A sum of squares for a compass model in a field on a tetrahedron

Each site has a spin ½ with Pauli matrices X, Y, Z, and a string is a product of these. Enclose the lowest eigenvalue E₀ of
  (a) H = −2Y₁Y₂ − 2X₁X₃ − 2Z₁Z₄ − 2Z₂Z₃ − X₂X₄ − 2Y₃Y₄ − 2Y₁ − Y₂ − 2Y₃ − Y₄
  (b) H = −3Y₁Y₂ − 3Z₁Z₃ − 3X₁X₄ − 3X₂X₃ − 3Z₂Z₄ − 3Y₃Y₄ − Z₁ − Z₂ − Z₃ − Z₄

Bounds are rounded outwards (lower ones down, upper ones up). Unless stated otherwise, percentages come from the rounded numbers as printed.

(a) Giving each term its own lowest eigenvalue, E₀ ≥ −17. The aim is to write the energy as a constant plus squares A†A, whose means cannot be negative. H is unchanged by the site permutation (1 3)(2 4). Average the ground state over the group that this generates, and write ≃ between operators that then have equal means. Then H ≃ −4Y₁Y₂ − 2X₁X₃ − 4Z₁Z₄ − X₂X₄ − 4Y₁ − 2Y₂. In A†A, two strings with real coefficients leave a cross term only if they commute, and a relative factor i reverses that. Take
  A₁ = 9 − 4Z₁Z₄ − 2X₂X₄ − 8Y₄
    A₁² = 165 − 72Z₁Z₄ − 36X₂X₄ − 144Y₄ ≃ 165 − 72Z₁Z₄ − 36X₂X₄ − 144Y₂
  A₂ = 4 − 2Y₁Y₂ − X₁X₃ − Z₁Z₄ − 2Y₁
    A₂² = 26 − 16Y₁Y₂ − 8X₁X₃ − 8Z₁Z₄ − 16Y₁ + 8Y₂
Let W = A₁² + 9A₂², and compare it with the energy term by term:
operator | coefficient in W | in 36H
Y₁Y₂ | 9·(−16) = −144 | −144
X₁X₃ | 9·(−8) = −72 | −72
Z₁Z₄ | −72 + 9·(−8) = −144 | −144
X₂X₄ | −36 | −36
Y₁ | 9·(−16) = −144 | −144
Y₂ | −144 + 9·8 = −72 | −72
1 | 165 + 9·26 = 399 | 0
So 36H ≃ W − 399. As ⟨W⟩ ≥ 0, E₀ ≥ −133/12 ≥ −11.0834.

For an upper bound, start from the state with Y₁ = Y₂ = Y₃ = Y₄ = 1. With c = cos θ and s = sin θ, U = exp(iθG/2) has U†PU = cP + i·sPG if P anticommutes with G. Apply U in turn for
  G = X₂Z₃, c₁ = 24/25, s₁ = −7/25
  G = X₁Z₄, c₂ = 24/25, s₂ = −7/25
  G = Z₁X₃, c₃ = 40/41, s₃ = 9/41
  G = X₂Z₄, c₄ = 40/41, s₄ = 9/41
Only products of the fixed strings have nonzero means in the starting state, so ⟨Y₁Y₂⟩ = ⟨Y₃Y₄⟩ = c₁c₂c₃c₄ = 36864/42025, ⟨X₁X₃⟩ = c₂s₃ = 216/1025, ⟨Z₁Z₄⟩ = −s₂ = 7/25, ⟨Z₂Z₃⟩ = −s₁c₃c₄ − s₂s₃s₄ = 7/25, ⟨X₂X₄⟩ = c₂s₄ = 216/1025, ⟨Y₁⟩ = c₂c₃ = 192/205, ⟨Y₂⟩ = c₁c₄ = 192/205, ⟨Y₃⟩ = c₁c₃ = 192/205, ⟨Y₄⟩ = c₂c₄ = 192/205. This gives ⟨H⟩ = −2·(36864/42025) − 2·(216/1025) − 2·(7/25) − 2·(7/25) − 216/1025 − 2·(36864/42025) − 2·(192/205) − 192/205 − 2·(192/205) − 192/205 ≤ −10.8804.

Hence −11.0834 ≤ E₀ ≤ −10.8804, a gap of 1.9% of the trial energy's depth below the spectrum's mean (at 0). Numerically (uncertified) E₀ ≈ −10.9055, so the lower bound has 88% of the slack. Of the unrounded lower bound's slack in the ground state, in shares rounded to add up, the squares in turn hold 43%, 57%.

(b) Term by term, E₀ ≥ −22. H is unchanged by the site permutations (1 2)(3 4) and (1 3)(2 4). Average the ground state over the group that these generate, and write ≃ between operators that then have equal means. Then H ≃ −6Y₁Y₂ − 6Z₁Z₃ − 6X₁X₄ − 4Z₁. Take
  A₁ = 11 − 4X₂X₃ − 4Z₂Z₄ − 4Y₃Y₄ − 2Z₂ − 2Z₄ − 2iY₁X₂ + 2iX₁Y₄
    A₁†A₁ = 185 − 88X₂X₃ − 80Z₂Z₄ − 88Y₃Y₄ − 28Z₂ − 28Z₄ + 16X₂X₃Z₄ − 16Y₁Y₂Z₄ − 16X₁Z₂X₄ + 16Z₂Y₃Y₄ − 8Y₁Y₂ − 8X₁X₄ ≃ 185 − 96X₁X₄ − 80Z₁Z₃ − 96Y₁Y₂ − 56Z₁
Let W = A₁†A₁:
operator | in W | in 16H
Y₁Y₂ | −96 | −96
Z₁Z₃ | −80 | −96
X₁X₄ | −96 | −96
Z₁ | −56 | −64
1 | 185 | 0
So 16H ≃ W − 185 − 16Z₁Z₃ − 8Z₁. As ⟨W⟩ ≥ 0 and no string's mean exceeds 1 in size, E₀ ≥ (−185 − 16 − 8)/16 = −209/16 = −13.0625.

For an upper bound, start from the state with Z₁ = Z₂ = Z₃ = Z₄ = 1. Apply U in turn for
  G = X₃Y₄, c₁ = 12/13, s₁ = 5/13
  G = X₁Y₂, c₂ = 12/13, s₂ = 5/13
  G = Y₁X₄, c₃ = 24/25, s₃ = −7/25
  G = Y₂X₃, c₄ = 12/13, s₄ = −5/13
Then ⟨Y₁Y₂⟩ = s₂ = 5/13, ⟨Z₁Z₃⟩ = ⟨Z₂Z₄⟩ = c₁c₂c₃c₄ = 41472/54925, ⟨X₁X₄⟩ = −c₂s₃ = 84/325, ⟨X₂X₃⟩ = −c₂s₄ = 60/169, ⟨Y₃Y₄⟩ = s₁c₃c₄ + s₂s₃s₄ = 323/845, ⟨Z₁⟩ = c₂c₃ = 288/325, ⟨Z₂⟩ = c₂c₄ = 144/169, ⟨Z₃⟩ = c₁c₄ = 144/169, ⟨Z₄⟩ = c₁c₃ = 288/325. This gives ⟨H⟩ = −3·(5/13) − 3·(41472/54925) − 3·(84/325) − 3·(60/169) − 3·(41472/54925) − 3·(323/845) − 288/325 − 144/169 − 144/169 − 288/325 ≤ −12.1479.

Hence −13.0625 ≤ E₀ ≤ −12.1479, a gap of 7.5% of the trial energy's depth below the spectrum's mean (at 0). Numerically E₀ ≈ −12.4081, so the lower bound has 72% of the slack.